Bounds on the lowest ²A₁ and ⁴A₁ levels of He₂H₂³⁺ (triangle with a long tail, R = 1.5 bohr)

Three electrons move in the continuum around fixed nuclei: H(1), H(2) and He(1) form an equilateral triangle of side R, and He(2) is a distance 2R beyond He(1), on the line from the triangle's centre, where R = 1.5. In atomic units Ĥ = h₁ + h₂ + h₃ + 1/r₁₂ + 1/r₁₃ + 1/r₂₃, with h = −∇²/2 − 1/r_H(1) − 1/r_H(2) − 2/r_He(1) − 2/r_He(2). Energies omit the nuclear repulsion, 1/1.5 + 2·2/1.5 + 4/3 + 2·2/4.364 ≈ 5.583. The point group is C2v, with H(1) at (0, 0.75, −1.87), H(2) at (0, −0.75, −1.87), He(1) at (0, 0, −0.57) and He(2) at (0, 0, 2.43). In each of the sectors ²A₁ (totally symmetric) and ⁴A₁, the levels are E₀ ≤ E₁ ≤ …, with each multiplet counted once. Enclose E₀.

Bounds are rounded outwards (lower ones and ρ down, upper ones up). Percentage gaps come from the printed numbers.

The simplest bound unites the centres. With the hydrogen-like g_A = −∇²/2 − 6/r_A, h = (1/6)g_H(1) + (1/6)g_H(2) + (1/3)g_He(1) + (1/3)g_He(2), so dropping the repulsion and filling each g's shells gives at least −40.5 for doublets (1s² 2s) and −27 for quartets (1s 2s 2p). The states of h below −0.818 are counted by the eigenvalues above 1 of its Birman–Schwinger kernel. Expanding that in 2024 Sturmians, with a bound on the rest, shows that eigenvalue number 30 is at most 0.988, so there are only 29: 13×a₁ + 7×b₂ + 6×b₁ + 3×a₂. Gaussian orbitals |i⟩ approximate those, and 6×a₁ + 2×b₂ + 3×b₁ + a₂ more allow for correlation. Bounds on their residuals prove h ≥ Σ eᵢ|i⟩⟨i| − 0.818(1 − P), where P projects on all 41. These are the main ones used below, with their radius about the centre of charge, their mean inverse distance from each kind of centre (which shows where they sit) and their e:

orbital | √⟨r²⟩ | ⟨1/r_H(1)⟩ | ⟨1/r_He(1)⟩ | ⟨1/r_He(2)⟩ | e
1a₁ | 1.14 | 0.74 | 1.95 | 0.32 | −4.052
2a₁ | 2.49 | 0.24 | 0.35 | 1.97 | −3.153
3a₁ | 2.06 | 0.98 | 0.89 | 0.30 | −2.646
1b₂ | 2.05 | 0.83 | 0.70 | 0.27 | −2.289
1b₁ | 2.0 | 0.54 | 0.70 | 0.30 | −2.052
4a₁ | 2.1 | 0.41 | 0.72 | 0.54 | −1.928
5a₁ | 2.7 | 0.44 | 0.47 | 0.38 | −1.483
1a₂ | 2.9 | 0.39 | 0.42 | 0.27 | −1.333

Without repulsion a configuration has its bare energy, the sum of its e. Bazley's projection restores part of the repulsion: by Cauchy–Schwarz, 1/r₁₂ is at least the operator that is (Q r₁₂ Q)⁻¹ on a set Q of orbital pairs and 0 elsewhere. One use of it is to split Ĥ into pairs, as half the sum of hᵢ + hⱼ + 2/rᵢⱼ. Each term is then above −6.564 (³A₁) as a triplet and −6.568 (¹A₁) as a singlet. That gives (3/4)(−6.564 − 6.568) ≥ −9.849 for doublets, which have on average 3/2 pairs of each kind, and (3/2)(−6.564) ≥ −9.846 for quartets, whose three pairs are all triplets. With the three projected repulsions kept together, a state with an electron outside P is only known to lie above the other two electrons' bound plus that electron's −0.818. That is a ceiling on the bounds, at −7.083 − 0.818 = −7.901 for doublets and −6.880 − 0.818 = −7.698 for quartets. With all pairs in Q, the sectors with the lowest bounds are:

sector | lowest configuration | bare | configurations | E₀ ≥
²A₁ | (1a₁)² 2a₁ | −4.052 − 4.052 − 3.153 = −11.257 | 6310 | −9.597
²B₂ | (1a₁)² 1b₂ | −4.052 − 4.052 − 2.289 = −10.393 | 5730 | −8.361
²B₁ | (1a₁)² 1b₁ | −4.052 − 4.052 − 2.052 = −10.156 | 5730 | −8.145
²A₂ | (1a₁)² 1a₂ | −4.052 − 4.052 − 1.333 = −9.437 | 5190 | ceiling
⁴A₁ | 1a₁ 2a₁ 3a₁ | −4.052 − 3.153 − 2.646 = −9.851 | 2775 | −8.673
⁴B₂ | 1a₁ 2a₁ 1b₂ | −4.052 − 3.153 − 2.289 = −9.494 | 2685 | −8.347
⁴B₁ | 1a₁ 2a₁ 1b₁ | −4.052 − 3.153 − 2.052 = −9.257 | 2685 | −8.098
⁴A₂ | 1a₁ 2a₁ 1a₂ | −4.052 − 3.153 − 1.333 = −8.538 | 2515 | ceiling

The next bare energies in ²A₁ are (1a₁)² 3a₁ at −10.750, 1a₁ (2a₁)² at −10.358 and (1a₁)² 4a₁ at −10.032. The next bare energies in ⁴A₁ are 1a₁ 2a₁ 4a₁ at −9.133, 1a₁ 2a₁ 5a₁ at −8.688 and 1a₁ 3a₁ 4a₁ at −8.626. With Q limited to pairs of the lowest orbitals (38 s in all), the ceiling and the first two levels' bounds are:

orbitals | ²A₁ ceiling | E₀ ≥ | E₁ ≥ | ⁴A₁ ceiling | E₀ ≥ | E₁ ≥
2 | −8.016 | −9.845 | −9.726 | −7.712 | −9.541 | −8.823
3 | −7.996 | −9.710 | −9.107 | −7.707 | −8.818 | −8.739
4 | −7.992 | −9.705 | −9.103 | −7.707 | −8.818 | −8.739
6 | −7.965 | −9.672 | −8.819 | −7.705 | −8.724 | −8.371
9 | −7.964 | −9.668 | −8.812 | −7.702 | −8.717 | −8.229
13 | −7.962 | −9.665 | −8.802 | −7.702 | −8.710 | −8.171
29 | −7.949 | −9.650 | −8.788 | −7.701 | −8.698 | −7.987
35 | −7.932 | −9.631 | −8.769 | −7.700 | −8.685 | −7.980
41 | −7.901 | −9.597 | −8.737 | −7.698 | −8.673 | −7.963

For a normalized ψ of K symmetrized correlated Gaussians, λ = ⟨Ĥ⟩ is an upper bound and r = (Ĥ − λ)ψ is the residual. If λ < ρ ≤ E₁, then (Ĥ − E₀)(Ĥ − ρ) ≥ 0, which gives Temple's E₀ ≥ λ − ‖r‖²/(ρ − λ). Even with half its kinetic energy, h is certified to stay above −7. So with T the electrons' kinetic energy and any s > 0, Ĥ + c ≥ (T + s)/2 for c = 21 + s/2. Dividing the product by Ĥ + c discounts the residual's short wavelengths, and gives the weighted bound E₀ ≥ λ − μ(ρ + c)/(ρ − λ) for a certified μ ≥ 2⟨r|(T + s)⁻¹|r⟩. Both norms are rounded up far enough to cover the rounding of λ.

²A₁ has ρ = −8.737, s = 5 and c = 23.5:

K | λ | ‖r‖² | μ | Temple's bound | weighted bound | seconds
4 | −9.354 | 10.6 | 0.246 | −26.6 | −15.241 | 0.2
8 | −9.449 | 7.53 | 0.0936 | −20.1 | −11.390 | 0.4
16 | −9.487 | 4.81 | 0.0333 | −15.91 | −10.143 | 1.0
32 | −9.501 | 2.59 | 0.00960 | −12.90 | −9.687 | 3.2
64 | −9.5049 | 1.57 | 0.00245 | −11.55 | −9.5521 | 15
128 | −9.5059 | 0.790 | 0.000601 | −10.54 | −9.5175 | 52
256 | −9.50618 | 0.391 | 0.000122 | −10.015 | −9.50853 | 180

In the last row ρ − λ = 0.76918, so the weighted bound subtracts 0.000122·14.763/0.76918 ≤ 0.00235.

⁴A₁ has ρ = −7.963, s = 5 and c = 23.5:

K | λ | ‖r‖² | μ | Temple's bound | weighted bound | seconds
4 | −8.453 | 10.2 | 0.249 | −29.3 | −16.349 | 0.1
8 | −8.562 | 7.12 | 0.0968 | −20.5 | −11.073 | 0.3
16 | −8.608 | 4.84 | 0.0385 | −16.12 | −9.536 | 0.8
32 | −8.625 | 3.05 | 0.0119 | −13.24 | −8.905 | 2.9
64 | −8.6304 | 1.45 | 0.00275 | −10.81 | −8.6945 | 11
128 | −8.6316 | 0.755 | 0.000681 | −9.77 | −8.6475 | 45
256 | −8.63185 | 0.401 | 0.000139 | −9.232 | −8.63508 | 180

In the last row ρ − λ = 0.66885, so the weighted bound subtracts 0.000139·15.537/0.66885 ≤ 0.00323.

Here are the lower bounds together. In brackets is each one's gap to the best upper bound, relative to the ionization energy (the ion's ground energy, from a separate trial function, less this level's upper bound: −7.006 + 9.506 = 2.500 for ²A₁) and the mean electron repulsion (1.151 for ⁴A₁).

method | ²A₁ | ⁴A₁
united centres | −40.5 (1240%) | −27 (1596%)
bare | −11.257 (70%) | −9.851 (106%)
pairs | −9.849 (14%) | −9.846 (105%)
Bazley, 41 orbitals | −9.597 (3.6%) | −8.673 (3.6%)
Temple | −10.015 (20%) | −9.232 (52%)
weighted | −9.50853 (0.094%) | −8.63508 (0.28%)
E₀ ∈ | [−9.50853, −9.50618] | [−8.63508, −8.63185]

⁴A₁ − ²A₁ is in [0.87110, 0.87668], and the first row whose bound on ⁴A₁ proves that order is "Bazley, 41 orbitals". Adding at least 5.583 for the centres puts ²A₁ above −3.926, at least 0.921 above separated ground-state He + He⁺ + H⁺ + H⁺ (at most −(2 − 5/16)² − 2 ≤ −4.847, by a screened 1s² trial function). Adding at least 5.583 for the centres puts ⁴A₁ above −3.053, at least 1.447 above separated ground-state He⁺ + He⁺ + H + H⁺ (−2 − 2 − 1/2 = −4.5). The lowest doublet is ²A₁, as the same methods give ²B₂ ≥ −8.361, ²B₁ ≥ −8.145 and at least −7.901 in every other sector. The lowest quartet is ⁴A₁, as the same methods give ⁴B₂ ≥ −8.347, ⁴B₁ ≥ −8.098 and at least −7.698 in every other sector. The last trial functions have these means, which are not bounds (Σ runs over the electrons or their pairs, and equivalent centres are averaged):

state | kinetic energy | r₁₂ | Σ1/rᵢⱼ | Σ1/r_H(1) | Σ1/r_He(1) | Σ1/r_He(2)
²A₁ | 5.014 | 2.76 | 1.563 | 1.814 | 3.620 | 2.607
⁴A₁ | 5.361 | 3.19 | 1.151 | 1.927 | 3.072 | 2.572